The one-dimensional soft-Coulomb model of [He–H–H–H]³⁺

Two electrons on a continuous line repel by w(r) = 1/√(r² + 0.25), in atomic units. Fixed nuclei of charges 2, 1, 1 and 1 at x = −3.25, −1.25, 1.25 and 3.25 attract each with v(x) = −2/√((x + 3.25)² + 0.25) − 1/√((x + 1.25)² + 0.25) − 1/√((x − 1.25)² + 0.25) − 1/√((x − 3.25)² + 0.25). E is the lowest singlet, and E′ the lowest triplet. Nuclear repulsion is not included.

Bounds, including those on v, orbital energies and Onsager's cost, are rounded outwards (lower ones down, upper ones up). Gaps come from the printed numbers.

Cutting the line at ±8 with Neumann conditions can only lower E, and v ≥ −0.764 outside. With one or two electrons out there, their repulsion dropped and the rest bounded as below, the energy is at least −3.625 − 0.764 = −4.389 or −2 × 0.764 = −1.528. So a lower bound for |x| < 8 holds on the whole line, up to −4.389.

At the nuclei, v(−3.25) = −4 − 1/√4.25 − 1/√20.5 − 1/√42.5 = −4.859, v(−1.25) = −2/√4.25 − 2 − 1/√6.5 − 1/√20.5 = −3.583, v(1.25) = −2/√20.5 − 1/√6.5 − 2 − 1/√4.25 = −3.319 and v(3.25) = −2/√42.5 − 1/√20.5 − 1/√4.25 − 2 = −3.013. Inside the cuts, orbitals 1 to 5 have energies of at least −3.625, −2.797, −2.572, −2.094, −1.712. Dropping w gives E ≥ −2 × 3.625 = −7.250.

Onsager: w is positive definite, so the two electrons with countercharges 0.9, 0.5, 0.2 and 0.1 at −3.25, −1.25, 1.25 and 3.25 have energy ≥ 0, self-terms included. In place of their repulsion, v becomes −1.1/√((x + 3.25)² + 0.25) − 0.5/√((x + 1.25)² + 0.25) − 0.8/√((x − 1.25)² + 0.25) − 0.9/√((x − 3.25)² + 0.25), at a cost of ½(2 + 0.9² + 0.5² + 0.2² + 0.1²)w(0) + 0.47w(2) + 0.1w(2.5) + 0.23w(4.5) + 0.09w(6.5) ≤ 3.442. The new levels inside the cuts give E ≥ −2 × 1.987 − 3.442 = −7.416, worse than dropping w.

A preliminary trial state gives E ≤ −6.14. Bazley's inequality w ≥ P[P(w + c)⁻¹P]⁻¹P − c holds for any projection P and shift c > 0. If P keeps the orbital products with energy under the cutoff −6.14 + c, all others stay at or above −6.14, and a finite matrix gives the bound. For the orbitals (1,1) alone, ⟨w⟩ ≈ 1.295 would become 1/0.5367 − 0.7 ≈ 1.163 at c = 0.7. The cutoff −5.44 keeps five singlets and gives −6.162. The best trial state's main configurations in the first eight orbitals have these uncertified weights.
orbitals | energy | in that matrix's lowest state | in the best trial state
(1,1) | −2 × 3.625 = −7.250 | 0.6690 | 0.5760
(1,2) | −3.625 − 2.797 = −6.422 | 0.2903 | 0.3468
(1,3) | −3.625 − 2.572 = −6.197 | 0.0277 | 0.0474
(2,2) | −2 × 2.797 = −5.594 | 0.0117 | 0.0127
(1,5) | −3.625 − 1.712 = −5.337 | left out | 0.0073
(2,3) | −2.797 − 2.572 = −5.369 | left out | 0.0039
(1,4) | −3.625 − 2.094 = −5.719 | 0.0013 | 0.0014
all others | – | under 0.0005 | 0.0045

Rayleigh–Ritz with walls at ±8 gives upper bounds, and gaps are relative to w's effect, 1.10.
c | cutoff | Neumann states | lower | upper | gap | time
0.7 | −5.44 | 5 | −6.162 | −6.119 | 3.9% | 20 ms
2 | −4.14 | 17 | −6.1494 | −6.1399 | 0.86% | 20 ms
5 | −1.14 | 73 | −6.1461 | −6.1444 | 0.15% | 30 ms
10 | 3.86 | 183 | −6.14560 | −6.14529 | 0.028% | 50 ms
30 | 23.86 | 605 | −6.1455059 | −6.1454959 | 0.00091% | 0.32 s
With fewer states, Neumann cuts at ±4 give −6.492 inside but only −6.776 outside, and walls there give −5.791. Neumann cuts at ±6 give −6.146 inside and −4.796 outside, and walls there give −6.145. Altogether −6.1455059 ≤ E ≤ −6.1454959.

The same method encloses the other state.
state | bound without w (inside the cuts) | main orbitals and weight | lower | upper | minus E
lowest triplet | −6.422 | (1,2), 62% | −6.0684804 | −6.0684708 | [0.0770155, 0.0770351]

Moving the four nuclei gives:
spacings | nuclear repulsion | that plus E | E′ − E
1, 1.5, 1 | 3w(1) + w(1.5) + 3w(2.5) + 2w(3.5) = 5.0581 | [−2.96291, −2.96289] | [0.25129, 0.25132]
1.5, 2, 1.5 | 3w(1.5) + w(2) + 3w(3.5) + 2w(5) = 3.6290 | [−3.24019, −3.24017] | [0.11764, 0.11767]
2, 2.5, 2 | 3w(2) + w(2.5) + 3w(4.5) + 2w(6.5) = 2.81682117 | [−3.3286848, −3.3286747] | [0.0770155, 0.0770351]
2.5, 3, 2.5 | 3w(2.5) + w(3) + 3w(5.5) + 2w(8) = 2.2982 | [−3.37575, −3.37570] | [0.05796, 0.05803]
3.5, 4, 3.5 | 3w(3.5) + w(4) + 3w(7.5) + 2w(11) = 1.6773 | [−3.45022, −3.45004] | [0.04115, 0.04134]
The total falls at each step outwards.